Bounds on the addition energy of a 10-site piece of the triangular lattice in the Hubbard model

The sites, with one orbital each, lie on a triangular grid:

 1   2   3   4   5
   6   7   8   9  10

The 17 nearest-neighbour bonds are 1–2–3–4–5, 6–7–8–9–10, 1–6, 2–6, 2–7, 3–7, 3–8, 4–8, 4–9, 5–9 and 5–10. The Hamiltonian is H = −t Σ hᵢⱼ + Σ εᵢnᵢ + U Σ nᵢ↑nᵢ↓, where hᵢⱼ = Σσ (c†ᵢσ cⱼσ + h.c.) hops along a bond. Here t = 1 and U = 12, so energies are in units of t. The site energy εᵢ is −3 on sites 3 and 8, and 0 elsewhere.

E(N) is the lowest energy of this finite lattice model with N electrons and any spin. We bound Δ = E(13) + E(11) − 2E(12).

Bounds are rounded outwards (lower ones down, upper ones up). Differences and percentages come from the printed numbers.

The one-electron levels are −5.2768, −2.9559, −1.9561, −1.8166, 0, 0.4037, 1.1291, 1.1424, 1.6301 and 1.7002, so 12 free electrons close a shell below a gap of 0.7254. Site by site, the frontier orbitals are (0.47, 0.06, 0.18, −0.43, −0.25, −0.25, −0.43, 0.18, 0.06, 0.47) at 0.4037 and (0.19, −0.57, 0.12, −0.02, 0.35, 0.35, −0.02, 0.12, −0.57, 0.19) at 1.1291.

energy | N = 11 | N = 12 | N = 13 | second difference
free electrons | −23.6071 | −23.2034 | −22.0743 | 0.7254
least interaction energy | 12 | 24 | 36 | 0
best determinant found (upper bounds) | −0.285 | 9.315 | 19.653 | 0.738
Lanczos vector (upper bounds) | −1.028 | 8.535 | 19.122 | 1.024

The Lanczos vectors have spins 1/2, 0 and 1/2. To prove Δ > 0, lower bounds on E(11) and E(13) must add up to more than 2×(8.535) = 17.070. For each N we minimize ⟨H⟩ over moments for which ⟨A†B⟩ is a positive semidefinite matrix and ⟨A†(Σnᵢ − N)⟩ = 0, averaging over the symmetry (1↔10, 2↔9, 3↔8, 4↔7, 5↔6), and verify the dual solution in interval arithmetic. For N = 11 and 13 every multiplet has a member with total Sᶻ = ½, so that is fixed too. Rung 0 draws A and B from 1, cᵢσ, nᵢ, nᵢ↑nᵢ↓, cᵢ↑cᵢ↓ and the spins Sᵢ, and each later rung adds a family, all together with adjoints, spin-rotated images and i ↔ j.

rung | added | most moments | seconds | E(11) ≥ | E(12) ≥ | E(13) ≥ | Δ ≥ | Δ ≤
0 | – | 325 | 0.2 | −10.417 | 1.313 | 13.958 | −13.529 | 15.468
1 | nᵢ↓cᵢ↑ on the 10 sites | 465 | 0.4 | −3.143 | 6.338 | 16.623 | −3.590 | 5.418
2 | Sᶻᵢcⱼ↑ + S⁻ᵢcⱼ↓ on the 17 bonds | 1543 | 4.4 | −1.602 | 7.862 | 18.268 | −0.404 | 2.370
3 | Sᶻᵢcₖ↑ + S⁻ᵢcₖ↓ on the 13 pairs i, k two bonds apart | 3033 | 22 | −1.502 | 7.973 | 18.377 | −0.195 | 2.148
4 | c†ᵢσ cⱼσ′ and cᵢσ cⱼσ′ on the 17 bonds | 4331 | 54 | −1.468 | 7.991 | 18.400 | −0.138 | 2.112

No rung decides the sign of Δ, which the trial states put at 1.024. The last brackets on the three energies are 0.440, 0.544 and 0.722 wide, which makes that on Δ 2.250 wide, or 220% of the trial states' |Δ|.

Rung 2 gives these bounds when it is told less about the sector.

rung 2 with | E(11) ≥ | E(12) ≥ | E(13) ≥ | Δ ≥ | Δ ≤
no condition on Sᶻ | −1.628 | 7.862 | 18.254 | −0.444 | 2.370
only ⟨Σnᵢ⟩ = N | −1.628 | 7.861 | 18.253 | −0.445 | 2.372

These are some of the last rung's uncertified moments, with the symmetry-averaged trial states' in brackets.

moment | N = 11 | N = 12 | N = 13
⟨n₁⟩ | 1.012 (1.002) | 1.068 (1.045) | 1.153 (1.136)
⟨n₂⟩ | 1.050 (1.029) | 1.136 (1.105) | 1.209 (1.181)
⟨n₃⟩ | 1.337 (1.392) | 1.576 (1.716) | 1.760 (1.821)
⟨n₄⟩ | 1.072 (1.059) | 1.128 (1.087) | 1.181 (1.179)
⟨n₅⟩ | 1.028 (1.017) | 1.092 (1.046) | 1.197 (1.183)
Σ⟨nᵢ↑nᵢ↓⟩ | 1.159 (1.155) | 2.107 (2.125) | 3.060 (3.088)

Around other electron numbers, rung 2 gives:

N | E(N) ≥ | E(N) ≤ | Δ ≥ | trial Δ | Δ ≤
8 | −14.079 | −13.420 | – | – | –
9 | −12.163 | −11.194 | −1.081 | 0.114 | 2.052
10 | −9.390 | −8.854 | 3.943 | 5.486 | 6.558
11 | −1.602 | −1.028 | 0.528 | 1.737 | 2.885
12 | 7.862 | 8.535 | −0.404 | 1.024 | 2.370
13 | 18.268 | 19.122 | −0.999 | 0.171 | 1.879
14 | 29.383 | 29.880 | −0.064 | 1.302 | 2.296
15 | 41.428 | 41.940 | −0.368 | 0.376 | 1.400
16 | 54.129 | 54.376 | – | – | –